H₄³⁺ as a centred triangle: a two-sided bound from Temple's inequality, with the next level bounded by Sturmians

An electron moves around these fixed nuclei, with positions (x, y, z) in bohr:
  1: charge 1 at (0, 0, 0)
  2: charge 1 at (0.7, 0, 0)
  3: charge 1 at (−0.35, 0.606, 0)
  4: charge 1 at (−0.35, −0.606, 0)
E is the ground-state energy. In atomic units, without the constant repulsion between the nuclei, H = −∇²/2 + V, where V is the sum over the nuclei of −(charge)/(distance from the nucleus). Write Δ for ∇².
A variational calculation with many Gaussians gives E ≈ −3.8459 (computed). It guides the search, but the proof does not rely on it. The task is to bound E from both sides, without a basis set. Proved bounds are rounded outwards at each step, and the window comes from the printed bounds.

Let E₁ be the next level among states that are even in y and z, as the lowest one is. On these states (H − E)(H − E₁) ≥ 0, as no level lies between. For a trial state with mean ⟨H⟩ < E₁ and variance σ² = ⟨H²⟩ − ⟨H⟩², that gives
  ⟨H⟩ − σ²/(E₁ − ⟨H⟩) ≤ E ≤ ⟨H⟩ (Temple's inequality).
E₁ may be replaced by a proved lower bound that is still above ⟨H⟩, but not by a variational estimate, which is too high. So first bound E₁ from below.

Let T = (k² − ∇²)/2. By the Birman–Schwinger principle, H has as many levels below −k²/2 as −kT⁻¹V has eigenvalues above k. For one nucleus of charge Z, that operator's eigenvalues are Z/n, and its eigenfunctions are the Sturmians of shell n, which are hydrogen-like orbitals that all have the exponent k. Keep the shells n ≤ N on each nucleus, and raise its other eigenvalues to Z/(N + 1). In the inner product ⟨f|T|g⟩, that gives
  −kT⁻¹V ≤ C + F,
where the number C is the sum of Z/(N + 1) over the nuclei, and F is the sum of Z(1/n − 1/(N + 1)) times the projection on each shell that is kept. F has finite rank, so its eigenvalues are those of a small matrix of the Sturmians' overlaps. These are polynomials times exponentials, such as (1 + kR) exp(−kR) for two 1s Sturmians a distance R apart. If C plus F's second largest eigenvalue on these states is at most k, then E₁ ≥ −k²/2. Each step tries one more shell on each group of nuclei, up to N = 3, and keeps the best if it gains enough. Here are the smallest such k, rounded up, as shells are added, where N is listed for the groups of nuclei {1} and {2, 3, 4}:
  N | size of the matrix | C | k | F's two largest eigenvalues | −k²/2, rounded down
  1, 1 | 3 | 2.000 | 2.4 | 1.052, 0.393 | −2.88
  2, 1 | 5 | 1.833 | 2.34 | 1.225, 0.504 | −2.74
  1, 2 | 8 | 1.500 | 2.1 | 1.574, 0.598 | −2.21 (kept)
  2, 2 | 10 | 1.333 | 2.07 | 1.748, 0.730 | −2.15
  1, 3 | 18 | 1.250 | 2.05 | 1.833, 0.790 | −2.11 (kept)
One more step, not shown, raises the bound by less than 5% of its distance from the computed E, so it is not kept. At k = 2.05, the condition was verified in interval arithmetic, which proves E₁ ≥ −2.11.

Terms that are alike share a coefficient, and are written as sums:
  Σ is over all the nuclei
  Σ_A is over nucleus 1
  Σ_B is over nuclei 2, 3 and 4
  Σ_K is over the pairs (1, 2), (1, 3) and (1, 4), 0.70 apart
Inside a sum, a is the electron's distance from the first nucleus and b from the second. So |∇a| = 1 and Δa = 2/a, and c = ∇a·∇b is the cosine of the angle between the directions to the two nuclei. Also r² = x² + y² + z².

Now take ψ = P, with P a combination of Slater-like functions, so that Hψ = VP − ΔP/2. The variance is the mean square of Hψ/ψ − ⟨H⟩, the deviation of the local energy. The tables of regions show where that is large, but do not steer the search. Each round scans a fixed list of functions, with exponents and constants sized from the variational calculation, skipping any that are nearly combinations of those in use. Of the candidates that do not raise ⟨H⟩ too far, it keeps the one that gives the least σ². The others shown are sampled afterwards, favouring a low σ² or ⟨H⟩ but leaving out near-ties with the one kept. These rounds are only computed, and the last state is then treated rigorously.

Using the computed E, draw an exponent at random near 0.9√(−2E), and round it. Start with equal orbitals on all the nuclei, P = Σ(exp(−2.5a)).
Then ⟨H⟩ ≈ −3.72 and σ² ≈ 3.2. Temple's correction is about 3.2/1.6 ≈ 2.0.

Round 1. The variance comes from these regions:
  region | probability | share of σ² | mean deviation there
  within 0.2 of nucleus 1 | 2% | 10% | 1.5
  within 0.2 of nucleus 2, 3 or 4 | 5% | 72% | 5
  in between | 84% | 18% | −0.3
  over 1 from every nucleus | 9% | under 0.5% | −0.18
Some of the candidates have these Laplacians:
  f = exp(−2.5√(0.5 + r²)), Δf = (6.25r²/(0.5 + r²) + 2.5r²/((0.5 + r²)√(0.5 + r²)) − 7.5/√(0.5 + r²)) exp(−2.5√(0.5 + r²)).
  f = Σ_K(exp(−2.5a)/(2 + b)), Δf = Σ_K((−5/(a(2 + b)) + 6.25/(2 + b) − 2/(b(2 + b)²) + 5c/(2 + b)² + 2/(2 + b)³) exp(−2.5a)).
  f = exp(−4√(2 + r²)), Δf = (16r²/(2 + r²) + 4r²/((2 + r²)√(2 + r²)) − 12/√(2 + r²)) exp(−4√(2 + r²)).
  f = Σ_B(exp(−4a)), Δf = Σ_B((16 − 8/a) exp(−4a)).
  f = Σ_K((a − b)² exp(−1.25a − 1.25b)), Δf = Σ_K((4(a − b)/a − 2.5(a − b)²/a − 4(a − b)/b − 2.5(a − b)²/b + 4(1 − c) + 3.125(1 + c)(a − b)²) exp(−1.25a − 1.25b)).
  f = Σ_A(a² exp(−6a)), Δf = Σ_A((6 − 36a + 36a²) exp(−6a)).
With the coefficients that minimize σ² for each of the 62 candidates, the results include:
  function | its coefficient | ⟨H⟩ | σ²
  exp(−2.5√(0.5 + r²)) | 9.7 | −3.837 | 0.132
  Σ_K(exp(−2.5a)/(2 + b)) | 0.49 | −3.762 | 2.88
  exp(−4√(2 + r²)) | 430 | −3.834 | 0.197
  Σ_B(exp(−4a)) | −0.44 | −3.801 | 0.853
  Σ_K((a − b)² exp(−1.25a − 1.25b)) | −0.78 | −3.751 | 1.80
  Σ_A(a² exp(−6a)) | 13 | −3.768 | 2.06
Keep exp(−2.5√(0.5 + r²)). Rounded, P = Σ(exp(−2.5a)) + 10 exp(−2.5√(0.5 + r²)).
Then ⟨H⟩ ≈ −3.837 and σ² ≈ 0.13. Temple's correction is about 0.13/1.7 ≈ 0.076.

Round 2. The variance comes from these regions:
  region | probability | share of σ² | mean deviation there
  within 0.2 of nucleus 1 | 2% | 47% | −1.1
  within 0.2 of nucleus 2, 3 or 4 | 3% | 21% | 0.2
  in between | 85% | 29% | within ±0.005
  over 1 from every nucleus | 10% | 3% | 0.19
Some of the candidates have these Laplacians:
  f = Σ_K(b exp(−2.5a)), Δf = Σ_K((2/b − 5b/a + 6.25b − 5c) exp(−2.5a)).
  f = Σ_A(exp(−4a)), Δf = Σ_A((16 − 8/a) exp(−4a)).
  f = Σ_K(exp(−0.5a − 2b)), Δf = Σ_K((−1/a − 4/b + 4.25 + 2c) exp(−0.5a − 2b)).
  f = Σ_K((b − a) exp(−2.5b)), Δf = Σ_K((−2/a + 2/b − 10 + 5a/b − 6.25a + 6.25b + 5c) exp(−2.5b)).
  f = Σ_K(exp(−1.25a − 1.25b)), Δf = Σ_K((−2.5/a − 2.5/b + 3.125(1 + c)) exp(−1.25a − 1.25b)).
  f = Σ_K(exp(−2a − 2b)), Δf = Σ_K((−4/a − 4/b + 8 + 8c) exp(−2a − 2b)).
With the coefficients that minimize σ² for each of the 61 candidates, the results include:
  function | its coefficient | ⟨H⟩ | σ²
  Σ_K(b exp(−2.5a)) | 0.23 | −3.8371 | 0.0762
  Σ_A(exp(−4a)) | 0.38 | −3.8402 | 0.0607
  Σ_K(exp(−0.5a − 2b)) | −0.46 | −3.8380 | 0.106
  Σ_K((b − a) exp(−2.5b)) | 0.37 | −3.8442 | 0.0119
  Σ_K(exp(−1.25a − 1.25b)) | 2.4 | −3.8445 | 0.0146
  Σ_K(exp(−2a − 2b)) | 1.5 | −3.8433 | 0.0381
Keep Σ_K((b − a) exp(−2.5b)). Rounded, P = Σ(exp(−2.5a)) + 5 exp(−2.5√(0.5 + r²)) + 0.37 Σ_K((b − a) exp(−2.5b)).
Then ⟨H⟩ ≈ −3.8443 and σ² ≈ 0.012. Temple's correction is about 0.012/1.7 ≈ 0.0071.

Round 3. The variance comes from these regions:
  region | probability | share of σ² | mean deviation there
  within 0.2 of nucleus 1 | 3% | 18% | 0.08
  within 0.2 of nucleus 2, 3 or 4 | 3% | 6% | −0.07
  in between | 85% | 59% | −0.02
  over 1 from every nucleus | 9% | 17% | 0.14
Some of the candidates have these Laplacians:
  f = Σ_B(a² exp(−6a)), Δf = Σ_B((6 − 36a + 36a²) exp(−6a)).
  f = r² exp(−2.5√(0.5 + r²)), Δf = (6 + 6.25r⁴/(0.5 + r²) + 2.5r⁴/((0.5 + r²)√(0.5 + r²)) − 17.5r²/√(0.5 + r²)) exp(−2.5√(0.5 + r²)).
  f = Σ_K((a² − b²) exp(−4a)), Δf = Σ_K((−24a + 8b²/a + 16a² − 16b² + 16bc) exp(−4a)).
With the coefficients that minimize σ² for each of the 59 candidates, the results include:
  function | its coefficient | ⟨H⟩ | σ²
  Σ_K(b exp(−2.5a)) | −0.092 | −3.84551 | 0.00331
  Σ_B(a² exp(−6a)) | 0.33 | −3.84429 | 0.0114
  Σ_K((a − b)² exp(−1.25a − 1.25b)) | −0.19 | −3.84508 | 0.00428
  r² exp(−2.5√(0.5 + r²)) | −0.29 | −3.84524 | 0.00913
  Σ_K((a² − b²) exp(−4a)) | 0.099 | −3.84506 | 0.00437
  Σ_B(exp(−4a)) | 0.065 | −3.84446 | 0.0104
Keep Σ_K(b exp(−2.5a)). Rounded, P = Σ(exp(−2.5a)) + 4.1 exp(−2.5√(0.5 + r²)) + 0.45 Σ_K((b − a) exp(−2.5b)) − 0.09 Σ_K(b exp(−2.5a)).
Then ⟨H⟩ ≈ −3.8455 and σ² ≈ 0.0034. Temple's correction is about 0.0034/1.7 ≈ 0.0020.

Round 4. The variance comes from these regions:
  region | probability | share of σ² | mean deviation there
  within 0.2 of nucleus 1 | 3% | 9% | −0.05
  within 0.2 of nucleus 2, 3 or 4 | 3% | 16% | 0.07
  in between | 85% | 55% | −0.008
  over 1 from every nucleus | 9% | 20% | 0.07
Some of the candidates have these Laplacians:
  f = Σ_K(exp(−2a − 0.5b)), Δf = Σ_K((−4/a − 1/b + 4.25 + 2c) exp(−2a − 0.5b)).
  f = Σ_A(exp(−2.5a)/(2 + a)), Δf = Σ_A((−5/(a(2 + a)) + 6.25/(2 + a) − 2/(a(2 + a)²) + 5/(2 + a)² + 2/(2 + a)³) exp(−2.5a)).
  f = z² exp(−2.5√(0.5 + r²))/(0.5 + r²), Δf = (2/(0.5 + r²) − 17.5z²/((0.5 + r²)√(0.5 + r²)) − 14z²/(0.5 + r²)² + 6.25r²z²/(0.5 + r²)² + 12.5r²z²/((0.5 + r²)²√(0.5 + r²)) + 8r²z²/(0.5 + r²)³) exp(−2.5√(0.5 + r²)).
  f = Σ_B(a³ exp(−2.5a)), Δf = Σ_B((12a − 20a² + 6.25a³) exp(−2.5a)).
With the coefficients that minimize σ² for each of the 57 candidates, the results include:
  function | its coefficient | ⟨H⟩ | σ²
  Σ_K(exp(−2a − 0.5b)) | 0.035 | −3.84557 | 0.00317
  Σ_A(exp(−2.5a)/(2 + a)) | 0.15 | −3.84560 | 0.00315
  z² exp(−2.5√(0.5 + r²))/(0.5 + r²) | −0.42 | −3.84557 | 0.00212
  Σ_B(a³ exp(−2.5a)) | −0.021 | −3.84576 | 0.00250
Keep z² exp(−2.5√(0.5 + r²))/(0.5 + r²). Rounded, P = Σ(exp(−2.5a)) + 4.5 exp(−2.5√(0.5 + r²)) + 0.43 Σ_K((b − a) exp(−2.5b)) − 0.08 Σ_K(b exp(−2.5a)) − 0.4z² exp(−2.5√(0.5 + r²))/(0.5 + r²).
Then ⟨H⟩ ≈ −3.8456 and σ² ≈ 0.0022. Temple's correction is about 0.0022/1.7 ≈ 0.0013.
One more round finds a smaller σ², but it is below the search's preset floor on σ², so that state is not kept, and the search stops.

For the last state kept, integration with interval arithmetic on boxes, with separate bounds at the nuclei and far away, gives −3.84569 ≤ ⟨H⟩ ≤ −3.84547 and σ² ≤ 0.00219. Temple's correction is at most 0.00219/1.73 ≤ 0.00127, which proves −3.84696 ≤ E ≤ −3.84547, a window of 0.0015.